Free fermions in disguise: an open chain of ten spins with multi-spin terms

Each site has a spin ½ with Pauli matrices X, Y, Z, and a string is a product of these. Enclose the lowest eigenvalue E₀ of
  (a) H = −2X₁ − 2Z₁X₂ − 2Z₁Z₂X₃ − Z₁Z₂Z₃X₄ − 2Z₂Z₃Z₄X₅ − 2Z₃Z₄Z₅X₆ − Z₅Z₆X₇ − Z₅Z₆Z₇X₈ − 2Z₈X₉ − 2Z₈Z₉X₁₀
  (b) H = −X₁ − 3Z₁X₂ − 3Z₁Z₂X₃ − 3Z₁Z₂Z₃X₄ − 2Z₂Z₃Z₄X₅ − Z₃Z₄Z₅X₆ − 3Z₅Z₆X₇ − 3Z₅Z₆Z₇X₈ − 2Z₈X₉ − 2Z₈Z₉X₁₀
  (c) H = −X₁ − Z₁X₂ − 2Z₁Z₂X₃ − Z₁Z₂Z₃X₄ − 2Z₂Z₃Z₄X₅ − Z₃Z₄Z₅X₆ − Z₅Z₆X₇ − 2Z₅Z₆Z₇X₈ − 2Z₈X₉ − 2Z₈Z₉X₁₀

Bounds, including intermediate ones, are rounded outwards (lower ones down, upper ones up). Percentages come from the rounded numbers as printed.

(a) A sum Σ aP of mutually anticommuting strings squares to Σ a², so it is at least −√(Σ a²). Splitting the terms into such groups,
  −2X₁ − 2Z₁X₂ − 2Z₁Z₂X₃ − Z₁Z₂Z₃X₄ ≥ −√(4 + 4 + 4 + 1) = −√13
  −2Z₂Z₃Z₄X₅ − 2Z₃Z₄Z₅X₆ − Z₅Z₆X₇ − Z₅Z₆Z₇X₈ ≥ −√(4 + 4 + 1 + 1) = −√10
  −2Z₈X₉ − 2Z₈Z₉X₁₀ ≥ −√(4 + 4) = −2√2
and E₀ ≥ −2√2 − √10 − √13 ≥ −9.5963.

Among earlier terms, the j-th anticommutes with just those from number k on, where k = 1, 1, 1, 2, 3, 5, 5, 8, 8 for j = 2 to 10. As k never falls, the anticommutation graph is a unit interval graph, with no claw and no chordless cycle beyond triangles. By the theorem of Fendley and of Elman, Chapman and Flammia, the levels are then all the sums Σ ±ε, where the 1/ε² are the roots of Q(u), the sum over commuting subsets of terms of Π(−u·coefficient²). Let Qⱼ be Q for the first j terms. A subset either omits the j-th term or omits its neighbours. From Q₀ = 1,
  Q₁ = Q₀ − 4uQ₀ = 1 − 4u
  Q₂ = Q₁ − 4uQ₀ = 1 − 8u
  Q₃ = Q₂ − 4uQ₀ = 1 − 12u
  Q₄ = Q₃ − uQ₀ = 1 − 13u
  Q₅ = Q₄ − 4uQ₁ = 1 − 17u + 16u²
  Q₆ = Q₅ − 4uQ₂ = 1 − 21u + 48u²
  Q₇ = Q₆ − uQ₄ = 1 − 22u + 61u²
  Q₈ = Q₇ − uQ₄ = 1 − 23u + 74u²
  Q₉ = Q₈ − 4uQ₇ = 1 − 27u + 162u² − 244u³
  Q₁₀ = Q₉ − 4uQ₇ = 1 − 31u + 250u² − 488u³
So x = ε² is a root of x³ − 31x² + 250x − 488:
  1.7 < ε < 1.71, where it goes from about −0.28 to 3.0
  2.94 < ε < 2.95, where it goes from about 2.6 to −1.0
  4.4 < ε < 4.41, where it goes from about −11 to 4.8

Hence E₀ ≥ −1.71 − 2.95 − 4.41 = −9.07 and E₀ ≤ −9.040, with a gap of at least 3.4 to the next distinct level. Numerically (uncertified) E₀ ≈ −9.0550, so the first bound was 6.0% too low.

(b) Grouping the terms,
  −X₁ − 3Z₁X₂ − 3Z₁Z₂X₃ − 3Z₁Z₂Z₃X₄ ≥ −√(1 + 9 + 9 + 9) = −2√7
  −2Z₂Z₃Z₄X₅ − Z₃Z₄Z₅X₆ − 3Z₅Z₆X₇ − 3Z₅Z₆Z₇X₈ ≥ −√(4 + 1 + 9 + 9) = −√23
  −2Z₈X₉ − 2Z₈Z₉X₁₀ ≥ −√(4 + 4) = −2√2
and E₀ ≥ −2√2 − 2√7 − √23 ≥ −12.9158.

From Q₀ = 1,
  Q₁ = Q₀ − uQ₀ = 1 − u
  Q₂ = Q₁ − 9uQ₀ = 1 − 10u
  Q₃ = Q₂ − 9uQ₀ = 1 − 19u
  Q₄ = Q₃ − 9uQ₀ = 1 − 28u
  Q₅ = Q₄ − 4uQ₁ = 1 − 32u + 4u²
  Q₆ = Q₅ − uQ₂ = 1 − 33u + 14u²
  Q₇ = Q₆ − 9uQ₄ = 1 − 42u + 266u²
  Q₈ = Q₇ − 9uQ₄ = 1 − 51u + 518u²
  Q₉ = Q₈ − 4uQ₇ = 1 − 55u + 686u² − 1064u³
  Q₁₀ = Q₉ − 4uQ₇ = 1 − 59u + 854u² − 2128u³
So x = ε² is a root of x³ − 59x² + 854x − 2128 = (x − 38)(x² − 21x + 56):
  ε² = 38, so ε = √38
  ε² = 21/2 − √217/2, so 1.77 < ε < 1.771
  ε² = 21/2 + √217/2, so 4.226 < ε < 4.227

Hence E₀ ≥ −1.771 − 4.227 − √38 = −2999/500 − √38 ≥ −12.163 and E₀ ≤ −12.160, with a gap of at least 3.54 to the next distinct level. Numerically E₀ ≈ −12.1616, so the first bound was 6.2% too low.

(c) Grouping the terms,
  −X₁ − Z₁X₂ − 2Z₁Z₂X₃ − Z₁Z₂Z₃X₄ ≥ −√(1 + 1 + 4 + 1) = −√7
  −2Z₂Z₃Z₄X₅ − Z₃Z₄Z₅X₆ − Z₅Z₆X₇ − 2Z₅Z₆Z₇X₈ ≥ −√(4 + 1 + 1 + 4) = −√10
  −2Z₈X₉ − 2Z₈Z₉X₁₀ ≥ −√(4 + 4) = −2√2
and E₀ ≥ −2√2 − √7 − √10 ≥ −8.6365.

From Q₀ = 1,
  Q₁ = Q₀ − uQ₀ = 1 − u
  Q₂ = Q₁ − uQ₀ = 1 − 2u
  Q₃ = Q₂ − 4uQ₀ = 1 − 6u
  Q₄ = Q₃ − uQ₀ = 1 − 7u
  Q₅ = Q₄ − 4uQ₁ = 1 − 11u + 4u²
  Q₆ = Q₅ − uQ₂ = 1 − 12u + 6u²
  Q₇ = Q₆ − uQ₄ = 1 − 13u + 13u²
  Q₈ = Q₇ − 4uQ₄ = 1 − 17u + 41u²
  Q₉ = Q₈ − 4uQ₇ = 1 − 21u + 93u² − 52u³
  Q₁₀ = Q₉ − 4uQ₇ = 1 − 25u + 145u² − 104u³
So x = ε² is a root of x³ − 25x² + 145x − 104:
  0.91 < ε < 0.92, where it goes from about −0.50 to 1.4
  2.73 < ε < 2.74, where it goes from about 2.0 to −1.3
  4.08 < ε < 4.09, where it goes from about −5.1 to 6.9

Hence E₀ ≥ −0.92 − 2.74 − 4.09 = −7.75 and E₀ ≤ −7.720, with a gap of at least 1.82 to the next distinct level. Numerically E₀ ≈ −7.7329, so the first bound was 12% too low.